Quantum bond vibrations in a C₁₂H₁₀²⁺ skeleton with two six-membered rings

In a Su–Schrieffer–Heeger model without Coulomb terms, 10 π electrons in all, each of spin ½, move on 12 carbon atoms, bonded along 1–2–3–4–5–6–7–2, 4–12–11–10–9–5, 6–8. The one-electron matrix h has −t on each of the 13 bonds, and each t is the coordinate of its own untruncated oscillator, with the potential (t − 1)²/κ and the quantum ω. In units of an unstrained bond's hopping, κ = 0.5 and ω = 0.1. Enclose the ground energy E, counted from the free oscillators' zero-point energy.

Bounds are rounded outwards (lower ones down, upper ones up), and both terms of a bond's energy are rounded so as to lower it. The tables' gaps come from the printed numbers.

At t = 1, det(x + h) = x²(x¹⁰ − 13x⁸ + 60x⁶ − 123x⁴ + 111x² − 35). The occupied Hückel levels are −2.380, −1.768, −1.501, −1.124, −0.833, which give −15.212. A Lewis structure that doubles 2–7, 4–12, 5–9, 6–8, 10–11, at t = 1.5, gives E ≤ −5·2.5 = −12.5.

At any geometry the electrons' energy is at least −tr|X| − 2μ, with X = h − μ, and tr|X| ≤ tr(A + XA⁻¹X)/2 for every matrix A > 0. That is quadratic in the t's, so H lies above a set of softened harmonic oscillators. For μ = 0 and a diagonal A, each atom adds −A/2. A bond gains −ct², with c the mean of 1/A on its two atoms, and its ground energy is −c/(1 − κc) + (ω/2)(√(1 − κc) − 1).
A = 2, as in McClelland's bound, gives E ≥ −12·1 − 13(0.6667 + 0.0067) = −20.7542. Better, take A = 1.4 on the two atoms with one bond, 1.9 on the six atoms with two bonds and 2.3 on the four atoms with three bonds:
two bonds of type 1–3: c = 185/322, 1 − κc = 459/644, energy −0.8062 − 0.0078
three bonds of type 2–2: c = 10/19, 1 − κc = 14/19, energy −0.7143 − 0.0071
six bonds of type 2–3: c = 210/437, 1 − κc = 332/437, energy −0.6326 − 0.0065
two bonds of type 3–3: c = 10/23, 1 − κc = 18/23, energy −0.5556 − 0.0058
So E ≥ −(2·1.4 + 6·1.9 + 4·2.3)/2 − 2·0.814 − 3·0.7214 − 6·0.6391 − 2·0.5614 = −20.4496.

From above, relaxing the bonds to t = 1 + κp, with p the bond order, moves the levels to −3.04, −2.31, −1.94, −1.45, −1.14, at an elastic cost of 2.277. From the unrounded levels, that determinant gives E ≤ −17.483, and mixing in states with one phonon and one electron–hole pair gives E ≤ −17.520 (20 ms). The unrounded levels' HOMO–LUMO gap goes from 0.833 to 1.141. The tables give upper minus lower bound relative to the upper bound's gain over Hückel, here 2.308. The choice A = |X|, with μ at the Fermi level, makes the inequality exact at one geometry. At the relaxed one its diagonal is 1.18, 2.16, 1.60, 2.08, 1.99, 2.12, 1.58, 1.20, 1.74, 1.76, 1.78, 1.71. The first two rows are worked above, and each later bound is a separate certificate with a full matrix A.
A | E ≥ | gap
a number | −20.7542 | 140%
by number of bonds | −20.4496 | 127%
|X| with every t ≈ 1.29 | −17.658 | 6.0%
|X| at the relaxed geometry | −17.629 | 4.7%
optimized (40 ms) | −17.627 | 4.6%

At the relaxed geometry the comparison potential touches the true one and is convex, so for classical nuclei that geometry is the global minimum (to 10⁻⁶ in energy). The optimized A leaves frequencies of 0.69, 0.70, 0.72, 0.73, 0.75, 0.77, 0.78, 0.79, 0.81, 0.84, 0.86, 0.86, 0.87 times ω. Against the determinant it loses 0.144, 1.3% of that in the potential's minimum and 98.7% in zero-point energy, while the phonon admixture gains 0.037. Uncertified:
bonds | Hückel p | relaxed t | mean t in the lower bound
1–2 | 0.63 | 1.33 | 1.33
2–3 | 0.52 | 1.25 | 1.25
2–7 | 0.53 | 1.26 | 1.26
3–4 | 0.58 | 1.29 | 1.29
4–5 | 0.51 | 1.26 | 1.26
4–12 | 0.55 | 1.27 | 1.26
5–6 | 0.41 | 1.19 | 1.19
5–9 | 0.62 | 1.31 | 1.31
6–7 | 0.57 | 1.28 | 1.28
6–8 | 0.67 | 1.35 | 1.35
9–10 | 0.68 | 1.34 | 1.34
10–11 | 0.62 | 1.30 | 1.30
11–12 | 0.71 | 1.36 | 1.36

one change | range of relaxed t | E ≥, relaxed A | E ≥, optimized A | E ≤ | gap
ω = 0.03 | as above | −17.527 | −17.527 | −17.494 | 1.4%
ω = 0.3 | as above | −17.920 | −17.904 | −17.584 | 13%
ω = 0.5 | as above | −18.211 | −18.168 | −17.637 | 22%
ω = 1 | as above | −18.939 | −18.791 | −17.741 | 42%
κ = 0.1 | 1.04 to 1.07 | −15.699 | −15.698 | −15.674 | 5.2%
κ = 0.2 | 1.08 to 1.14 | −16.183 | −16.182 | −16.136 | 5.0%
κ = 0.3 | 1.12 to 1.22 | −16.666 | −16.665 | −16.598 | 4.8%
κ = 1.2 | 1.42 to 1.89 | −20.997 | −20.984 | −20.749 | 4.2%
κ = 1.5 | 1.51 to 2.13 | unstable | −22.428 | −22.136 | 4.2%